Band minimum with Rashba spin–orbit coupling and a Zeeman term, in an oblique lattice with plane group p2

A spin-½ particle in the infinite plane has H = p² + 0.8 p₁σy − 0.8 p₂σx + 0.3 σz + V, where p₁ and p₂ are the components of −i∇ along ∇x and across it (on the side of ∇y), and

V = 0.3 C₁ − 0.2 C₂ + 0.2 C₃
C₁ = cos x
C₂ = cos y
C₃ = cos(x + y)

The coordinates are the phases bᵢ·r of the cell's reciprocal basis, so ∇² = ∂x² + 0.5∂x∂y + 2∂y², with energies in units of ħ²b₁²/2m. Reciprocal vectors G = (h, j) have integer entries, and |G|² = h² + 0.5hj + 2j². Bound its least energy E₁ over all Bloch vectors. Γ is the point k = 0.

Bounds are rounded outwards (lower ones down, upper ones up), and squared distances are rounded up. Percentages come from the printed numbers.

Term by term, V ≥ v = −(0.3×1 + 0.2×1 + 0.2×1) = −0.7. First bound E₀, the least energy of p² + V, whose eigenfunction is positive and so fully symmetric.

function | t = p² | mean square
f₁ = 1 | 0 | 1
f₂ = cos x | 1 | 1/2
f₃ = cos y | 2 | 1/2
f₄ = cos(x − y) | 2.5 | 1/2
f₅ = cos(x + y) | 3.5 | 1/2
f₆ = cos 2x | 4 | 1/2
f₇ = cos(2x + y) | 7 | 1/2

C₁f₁ = f₂
C₂f₁ = f₃
C₃f₁ = f₅
Vf₁ = 0.3 f₂ − 0.2 f₃ + 0.2 f₅
C₁f₂ = (1/2) f₁ + (1/2) f₆
C₂f₂ = (1/2) f₄ + (1/2) f₅
C₃f₂ = (1/2) f₃ + (1/2) f₇
Vf₂ = 0.15 f₁ + 0.1 f₃ − 0.1 f₄ − 0.1 f₅ + 0.15 f₆ + 0.1 f₇

Orthogonal to f₁ and f₂, p² + V ≥ t + v ≥ 2 − 0.7 = 1.3. So E = −0.072 is a lower bound if the Schur complement of p² + V − E on f₁ and f₂ is nonnegative. Each other function lowers that by at most the product of its couplings over t + v − E, which leaves [[a, b], [b, c]], with
a = 0.072 − 0.02/1.372 − 0.02/2.872 ≥ 0.0504
c = 0.536 − 0.005/1.372 − 0.005/1.872 − 0.005/2.872 − 0.01125/3.372 − 0.005/6.372 ≥ 0.5238
|b| = |0.15 + 0.01/1.372 + 0.01/2.872| ≤ 0.1608
As a > 0 and ac ≥ b², E₀ ≥ −0.072. From above, f₁ + u f₂ has energy (0.3 u + 0.5 u²)/(1 + 0.5 u²), and u = −0.29 gives E₀ ≤ −0.043. More functions give −0.0644 ≤ E₀ ≤ −0.0643.

Without V the least energy is min [p² − √(0.64 p² + 0.09)] = −0.300625, so E₁ ≥ −1.001. Multiplying the minimizing spinor plane wave by that eigenfunction gives E₁ ≤ E₀ − 0.300625 ≤ −0.364. Completing squares, H = (p₁ + 0.4σy)² + (p₂ − 0.4σx)² − 0.32 + 0.3σz + V. A gauge field, even a matrix one, can't bring the kinetic energy below that of the spinor's modulus, so this diamagnetic inequality gives E₁ ≥ E₀ − 0.32 − 0.3 ≥ −0.685. Or give a share s of p² to the spin terms and the rest to V, and add the two parts' least energies. These rows include the best of s = 0.1, 0.2, …, 0.9:

s | spin part ≥ | lattice part ≥ | E₁ ≥
0.4 | −0.457 | −0.108 | −0.565
0.6 | −0.352 | −0.157 | −0.509
0.8 | −0.313 | −0.264 | −0.577

V's symmetries, with the spin turned to match, leave 1/2 of the zone, a polygon with corners (4/31, −16/31), (−4/31, 16/31), (19/31, −14/31), (12/31, 14/31) and (12/31, −17/31). Keep 78 spinor waves, and use H ≥ p² − 0.8 |p| − 1 on the rest, with |p| ≥ |G| − max |k|, in a Schur complement at energy 0.7, to get a lower matrix. Cut the domain into cells, and let μ be the lower matrix's least eigenvalue at k, which is at most the lowest band there. For any point c, μ − |k − c|² is concave in k, so its least value at the corners bounds the whole cell. With rounded entries, eight triangles give E₁ ≥ −0.504:

corners | μ there | c | squared distance to c | least difference
(0, 0), (−4/31, 16/31), (6/31, 7/31) | −0.397, −0.282, −0.382 | (−0.05, 0.2) | 0.078, 0.194, 0.064 | −0.476
(4/31, −16/31), (0, 0), (8/31, −1/31) | −0.282, −0.397, −0.400 | (0.14, −0.2) | 0.202, 0.086, 0.081 | −0.484
(4/31, −16/31), (19/31, −14/31), (8/31, −1/31) | −0.282, −0.268, −0.400 | (0.23, −0.22) | 0.201, 0.210, 0.074 | −0.483
(4/31, −16/31), (19/31, −14/31), (12/31, −17/31) | −0.282, −0.268, −0.268 | (0.36, −0.49) | 0.058, 0.072, 0.007 | −0.340
(6/31, 7/31), (−4/31, 16/31), (12/31, 14/31) | −0.382, −0.282, −0.268 | (0.12, 0.31) | 0.017, 0.122, 0.131 | −0.404
(8/31, −1/31), (0, 0), (12/31, 14/31) | −0.400, −0.397, −0.268 | (0.15, 0.18) | 0.091, 0.101, 0.236 | −0.504
(8/31, −1/31), (1/2, 0), (12/31, 14/31) | −0.400, −0.398, −0.268 | (0.31, 0.15) | 0.074, 0.067, 0.200 | −0.474
(8/31, −1/31), (19/31, −14/31), (1/2, 0) | −0.400, −0.268, −0.398 | (0.44, −0.15) | 0.051, 0.186, 0.054 | −0.454

Ritz's value at about (0.289, 0.001), found by the bisection below, gives E₁ ≤ −0.399787. The slack is the distance to the best upper bound, as a share of E₀ − E₁ ≈ 0.335. Now bisect the worst cell repeatedly, each half keeping its parent's bound if that is better. Here the corner values and distances aren't rounded.

method | E₁ ≥ | slack | time
diamagnetic | −0.685 | 85% | –
sharing, s = 0.6 | −0.509 | 33% | –
three triangles | −0.811 | 123% | 19 ms
eight triangles | −0.500 | 30% | 68 ms
30 triangles | −0.421 | 6.3% | 0.3 s
120 triangles | −0.4010 | 0.36% | 1.2 s
500 triangles | −0.399788 | 0.00030% | 5.0 s

So −0.399788 ≤ E₁ ≤ −0.399787. At Γ the band is at least −0.3964, so the minimum isn't there. The spin terms gain between 1.11 and 1.12 times what they do without V. At other couplings:

spin–orbit terms times | E₀ − E₁ | without V | a near-best k
0.5 | [0.305, 0.306] | 0.300 | (0, 0)
1 | [0.335, 0.336] | 0.301 | (0.29, 0.001)
1.5 | [0.519, 0.520] | 0.423 | (0.57, −0.28)